Casimir inequalities for the spin-1 Heisenberg orthogonal-dimer chain

Each cell n ∈ ℤ has spins aₙ, bₙ, cₙ and dₙ of length 1 (ħ = 1), and

H = Σₙ [aₙ·bₙ + aₙ·cₙ + bₙ·dₙ + cₙ·dₙ − 2 (bₙ·cₙ + dₙ·aₙ₊₁)].

Bound the ground-state energy per cell, e, in exact rationals by adding angular momenta.

Bounds and percentage ranges are rounded outwards (lower ends down, upper ends up). The gap and percentages come from the printed bounds.

Averaged over n, let x = ⟨aₙ·bₙ + aₙ·cₙ + bₙ·dₙ + cₙ·dₙ⟩/4, y = ⟨bₙ·cₙ⟩ and z = ⟨dₙ·aₙ₊₁⟩, so that e = 4x − 2y − 2z. A block here is two groups of spins, with one coupling inside each and one between them. The pairs in a group of total length A add up to [A(A + 1) − Σs(s + 1)]/2, and groups of lengths A ≥ B have a scalar product in [−B(A + 1), AB]. A block's lowest level, averaged over its images under the lattice's symmetries, is a linear inequality on the means, and a linear program combines these.

Single bonds give x ≥ −2, y ≤ 1 and z ≤ 1, so e ≥ −8 − 2 − 2 = −12.

Blocks of three spins:
- a₁·(b₁ + c₁) ≥ −1×(2 + 1), so x ≥ −3/2 (the last optimum had −2).
Then e = 4x − 2y − 2z ≥ −6 − 2 − 2 = −10. An optimal point is x = −3/2, y = 1, z = 1. Such blocks of four, five or six gain nothing in x, y and z alone.

All two-group blocks of up to six among seven consecutive spins (ordered a₁, b₁, c₁, d₁, a₂, …), with 11 unknowns, stay at −10.

From above, take products of blocks in which two groups at full length are coupled to their least total spin. The projection theorem gives the moments, and a bond between blocks has their product. Periods of 1 and 2 cells were searched.
- Single spins, repeated every cell: point a₁, d₁ up and b₁, c₁ down. Then x = −1, y = 1 and z = 1, so e ≤ −8.
- Pairs: nothing lower was found.
- Up to five spins: nothing lower was found.

Numerically, locally translation-invariant density matrices on 7 spins certify e ≥ −9.349 (0.5 s for the best cluster tried), and a matrix-product state of bond dimension 32 certifies e ≤ −9.182 (2 s). The gap between the rational bounds −10 and −8 is 2.00, about 22% of |e| ≈ 9.182. By the numerical bounds, the rational lower bound's own error is 32 to 41% of that gap.

The matrix-product state has x = −1.3647, y = 1.0000 and z = 0.8618 (uncertified). Its excess over −10 is the sum of each inequality's slack times its multiplier:

inequality | slack | multiplier | product
x ≥ −3/2 | 0.1353 | 4 | 0.5412
y ≤ 1 | 0.0000 | 2 | 0.0000
z ≤ 1 | 0.1382 | 2 | 0.2764

These products, from the rounded means, add up to 0.8176.